Cutting carbazole into fragments: lower bounds in the Hubbard model

The molecule is C₁₂H₉N, with the SMILES c1ccc2c(c1)[nH]c1ccccc12. Its 13 heavy atoms, numbered in that order, have one π orbital each, and the 15 bonds are 1–2–3–4–5–6, 7–8–…–13, 1–6, 4–13, 5–7 and 8–13. The Hamiltonian is H = −t Σ hᵢⱼ + Σ εᵢnᵢ + U Σ nᵢ↑nᵢ↓, where hᵢⱼ = Σσ (c†ᵢσ cⱼσ + h.c.) hops along a bond. Here t = 1 and U = 2, so energies are in units of t. The site energy εᵢ is −2.5 on nitrogen 7, and 0 elsewhere.

We bound E₀, the lowest energy of this finite lattice model with 14 π electrons, using interacting pieces of at most six atoms.

Bounds are rounded outwards (lower ones down, upper ones up), unless marked “about”. Gaps and percentages come from the printed numbers.

From above, the best determinant found gives −14.198 and a matrix-product state of bond dimension 200 gives E₀ ≤ −14.959, with a hopping energy of −16.8. For a lower bound, put xᵢ = nᵢ − 1 and qᵢ = xᵢ²/2. Since Σxᵢ = 1, the on-site terms equal 2Σqᵢ − 2.5x₇ − 1.5, and any multiple μ(Σxᵢ − 1) can be subtracted. If H is cut into pieces, E₀ is at least the sum of their lowest eigenvalues, each taken over all electron numbers N and spins S (Anderson's bound).

Start with the bonds. Each term is shared equally among those of the 15 pieces that contain it. Here μ = 1.8, which leaves a constant of 0.3. Like pieces share a row.

piece | how many | N, S | energy ≥
−h₁₂ + q₁ + q₂ − 0.9(x₁ + x₂) | 6 | 2, 0 | −1.56156
−h₃₄ + q₃ + (2/3)q₄ − 0.9x₃ − 0.6x₄ | 4 | 2, 0 | −1.64084
−h₄₅ + (2/3)(q₄ + q₅) − 0.6(x₄ + x₅) | 3 | 2, 0 | −1.69426
−h₅₇ + (2/3)q₅ + q₇ − 0.6x₅ − 2.15x₇ | 2 | 3, 1/2 | −2.17423

So E₀ ≥ 0.3 − 6×1.56156 − 4×1.64084 − 3×1.69426 − 2×2.17423 = −25.06396. The pieces' ground states disagree: ⟨q₅⟩ is 0.108 in {5, 7} but 0.209 in {4, 5} (the symmetry-averaged trial state has 0.195). Moving a little of a term to the piece where it contributes the higher energy raises the sum.

The next table tunes the shares, then adds a free-electron piece that spans the whole graph (its minimum is −Σ|one-electron levels|), and then lets overlapping pieces trade terms Sᵢ·Sⱼ, xᵢxⱼ and longer hops that cancel in the sum. Each entry has its own tuned μ.

pieces | how many | atoms in each | equal | tuned | free piece | trades | gap/hopping energy | seconds
bonds | 15 | 2 | −25.064 | −24.764 | −18.641 | −18.641 | 22% | 0.4
stars (an atom and its neighbours) | 13 | 3–4 | −17.612 | −16.644 | −16.428 | −16.259 | 7.7% | 0.9
connected triples | 21 | 3 | −18.941 | −17.875 | −16.819 | −16.678 | 10% | 1.4
pentagons and hexagons | 3 | 5–6 | −16.692 | −16.475 | −15.815 | −15.741 | 4.7% | 2.3
connected sets of four | 34 | 4 | −18.692 | −16.403 | −16.222 | −15.685 | 4.3% | 6.2
bonds with all their neighbours | 15 | 4–6 | −17.536 | −16.151 | −16.100 | −15.393 | 2.6% | 16

For the bonds with all their neighbours, the three steps remove 54%, 2% and 27% of the equal shares' gap. The connected sets of four end above the pentagons and hexagons, although the latter have up to six atoms. Without the free piece, the tuned bonds do worse than simply dropping U, which gives about −22.02.

Here is a whole certificate on the pentagons and hexagons, with the shares from the column “trades” rounded. Here μ = 0.76, which leaves a constant of −0.74. Copies are images under the symmetry (1↔10, 2↔11, 3↔12, 4↔13, 5↔8, 6↔9). A piece's slack is its mean in the symmetry-averaged trial state less its bound.

piece | copies | N, S | energy ≥ | slack
−h₁₂ − 0.05(h₁₃ + h₂₅) − 0.13h₁₄ − 0.1h₁₅ − 0.98h₁₆ − 0.96h₂₃ − 0.03(h₂₄ + h₄₆) + 0.02h₂₆ − 0.55h₃₄ + 0.1h₃₅ + 0.01h₃₆ − 0.38h₄₅ − 0.75h₅₆ + 2(q₁ + q₂ + q₃ + q₆) + 1.72q₄ + 1.75q₅ − 0.75x₁ − 0.79x₂ − 0.71x₃ − 0.57x₄ − 0.6x₅ − 0.84x₆ + 0.02x₄x₅ + 0.01S₄·S₅ | 2 | 6, 0 | −3.733 | 0.190
−0.06(h₄₅ + h₈,₁₃) − 0.01(h₄₈ + h₅,₁₃) − 0.07h₄,₁₃ − 0.55(h₅₇ + h₇₈) − 0.14h₅₈ + 0.28(q₄ + q₁₃) + 0.25(q₅ + q₈) + 2q₇ + 0.01(x₄ + x₁₃) − 0.11(x₅ + x₈) − 2.41x₇ − 0.02(x₄x₅ + x₈x₁₃) − 0.01(S₄·S₅ + S₈·S₁₃) | 1 | 6, 0 | −1.900 | 0.110
0.05(h₁₃ + h₂₅ + h₈,₁₁ + h₁₀,₁₂) + 0.13(h₁₄ + h₁₀,₁₃) + 0.1(h₁₅ + h₈,₁₀) − 0.02(h₁₆ + h₂₆ + h₉,₁₀ + h₉,₁₁) − 0.04(h₂₃ + h₁₁,₁₂) + 0.03(h₂₄ + h₄₆ + h₉,₁₃ + h₁₁,₁₃) − 0.45(h₃₄ + h₅₇ + h₇₈ + h₁₂,₁₃) − 0.1(h₃₅ + h₈,₁₂) − 0.01(h₃₆ + h₉,₁₂) − 0.56(h₄₅ + h₈,₁₃) + 0.01(h₄₈ + h₅,₁₃) − 0.93h₄,₁₃ − 0.25(h₅₆ + h₈₉) + 0.14h₅₈ − 0.01(x₁ + x₁₀) + 0.03(x₂ + x₁₁) − 0.05(x₃ + x₅ + x₈ + x₁₂) − 0.2(x₄ + x₁₃) + 0.08(x₆ + x₉) − 0.85x₇ | 1 | free | −5.641 | 0.296

So E₀ ≥ −0.74 − 2×3.733 − 1.900 − 5.641 = −15.747. The slacks of all copies add up to 0.786, which is this certificate's gap up to rounding, and 48% of that lies in the piece on {1, 2, 3, 4, 5, 6} and its image. The best entry in the table of all the cuts gives −15.393 ≤ E₀ ≤ −14.959.